Ground-state bootstrap of a soft mode with two components

On the whole of ℝ², with ħ = 1, H = ½(p_x² + p_y²) + V and
  V = −0.5(x² + y²) + (x² + y²)² + 0.25x² + xy.
Bound the ground energy E₀ on both sides.

Bounds, including derived ones, are rounded outwards (lower ones down, upper ones up). Widths and growth factors come from the printed numbers, and keep two significant digits.

Expanded, V = x⁴ + 2x²y² + y⁴ − 0.25x² + xy − 0.5y². The ground state is invariant under (x, y) → (−x, −y). The partial derivatives of V are
  V_x = 4x³ + 4xy² − 0.5x + y
  V_y = 4x²y + 4y³ + x − y
Stationarity, ⟨[H, O]⟩ = 0, gives
  O = xp_x: ⟨p_x²⟩ = 4⟨x⁴⟩ + 4⟨x²y²⟩ − 0.5⟨x²⟩ + ⟨xy⟩
  O = yp_y: ⟨p_y²⟩ = 4⟨x²y²⟩ + 4⟨y⁴⟩ + ⟨xy⟩ − ⟨y²⟩
  O = xp_y − yp_x: ⟨x²⟩ − 0.5⟨xy⟩ − ⟨y²⟩ = 0
So E₀ = ⟨ε⟩, with ε = 3x⁴ + 6x²y² + 3y⁴ − 0.5x² + 2xy − y².

Every state has ⟨O†O⟩ ≥ 0, and the ground state also has ⟨O†[H, O]⟩ ≥ 0, as O cannot lower its energy. For O = ∂_x + W, with a polynomial W, these are ⟨P⟩ ≥ 0 and ⟨N⟩ ≥ 0, where
  P = xV_x + W² − W_x, N = ½V_xx − 2WV_x + 0.5|∇W|², and likewise in the other variables.

From below:
  O = ∂_x + 1.5x + 0.3y: P₁ = 4x⁴ + 4x²y² + 1.75x² + 1.9xy + 0.09y² − 1.5
  O = ∂_y + 0.3x + 1.4y: P₂ = 4x²y² + 4y⁴ + 0.09x² + 1.84xy + 0.96y² − 1.4
  ε − 0.5P₁ − 0.5P₂ = x⁴ + 2x²y² + y⁴ − 1.42x² + 0.13xy − 1.525y² + 1.45
This equals 0.83 + vᵀGv, where the positive pivots of G's Gaussian elimination show that it is a sum of squares:
  v = (y², xy, x², 1), G = [1, 0, 0.9, −0.7625; 0, 0.2, 0, 0.065; 0.9, 0, 1, −0.71; −0.7625, 0.065, −0.71, 0.62], pivots ≈ 1.0, 0.20, 0.19, 0.015
Hence E₀ ≥ 0.83.

From above:
  O = ∂_x + 2.6x + 0.1y: N₃ = −20.8x⁴ − 0.8x³y − 20.8x²y² − 0.8xy³ + 8.6x² − 5.1xy + 1.8y² + 3.135
  O = ∂_y + 0.1x + 2.6y: N₄ = −0.8x³y − 20.8x²y² − 0.8xy³ − 20.8y⁴ + 1.8x² − 5xy + 11.2y² + 2.885
  −ε − 0.18N₃ − 0.18N₄ = 0.744x⁴ + 0.288x³y + 1.488x²y² + 0.288xy³ + 0.744y⁴ − 1.372x² − 0.182xy − 1.34y² − 1.0836
This equals −1.77 + vᵀGv:
  v = (y², xy, x², 1), G = [0.744, 0.144, 0.7, −0.67; 0.144, 0.088, 0.144, −0.091; 0.7, 0.144, 0.744, −0.686; −0.67, −0.091, −0.686, 0.6864], pivots ≈ 0.74, 0.060, 0.084, 0.014
Hence E₀ ≤ 1.77.

Give weight 1 to x and y and weight 2 to each momentum. Both conditions, for all O up to a total weight, and stationarity, for products of two such O, form a semidefinite program in the moments. Its least and greatest ⟨H⟩ bound E₀, and its duals are checked exactly. The width between the bounds is relative to the zero-point energy, E₀ − min V ≈ 1.45.

constraints | free moments | lower | upper | width | seconds
⟨V⟩ with position moments only | 8 | −0.1982 | none | — | 0.02
weight 2, without ⟨O†[H, O]⟩ ≥ 0 | 7 | 0.89 | none | — | 0.02
weight 2 (8 operators) | 7 | 0.89 | 1.72 | 0.57 | 0.03
weight 3 (16 operators) | 15 | 1.2518 | 1.321 | 0.048 | 0.06
weight 4 (30 operators) | 24 | 1.256494 | 1.25728 | 5.4×10⁻⁴ | 0.1
weight 5 (50 operators) | 39 | 1.25651007 | 1.25651052 | 3.1×10⁻⁷ | 0.5

Trial states give E₀ ≤ 1.283 (Hartree product) and E₀ ≤ 1.25651010 (44 oscillator states a variable). The bootstrap's upper bound passes the first at weight 4.

With constraints left out at weight 4, each bound's distance from the opposite end of the best interval, [1.25651007, 1.25651010], grows by the factor in brackets:

restriction | lower | upper
momenta appear in no product | 1.244 (×780) | 1.71 (×590)
no product of two momenta | 1.25628 (×14) | 1.25742 (×1.2)
no O above weight 2 mixes variables | 1.243 (×840) | 1.305 (×63)
⟨O†O⟩ only without momenta | 1.158 (×6100) | 1.321 (×84)
no O of weight 4 acts on x | 1.25582 (×43) | 1.299 (×55)

The same constraints bound other means. The further columns are uncertified.

mean of | certified at weight 4 | a loose optimum at weight 2, without ⟨O†[H, O]⟩ ≥ 0 | Hartree product state
x² | [0.27450, 0.27500] | 0.3473 | 0.27
y² | [0.29283, 0.29348] | 0.39 | 0.28
xy | [−0.03698, −0.03663] | −0.089 | 0 within 10⁻⁴
x⁴ | [0.20594, 0.20629] | 0.1848 | 0.20
p_x² | [0.94879, 0.94920] | 0.76 | 0.95

The loose optimum has ⟨x⁴⟩/⟨x²⟩² = 1.53, while the true ratio is in [2.723, 2.738]. O = −0.87x + y + 0.07x³ − 0.1x²y + 0.11xy² has zero mean, ⟨O[H, O]⟩ ≤ 0.7726 and ⟨O²⟩ ≥ 0.5004, so E₁ − E₀ ≤ 1.544 (diagonalization gives 1.530). The variance of x is at least 0.274, so the dipole sum rule makes its polarizability at least 4 × 0.274² ≥ 0.300.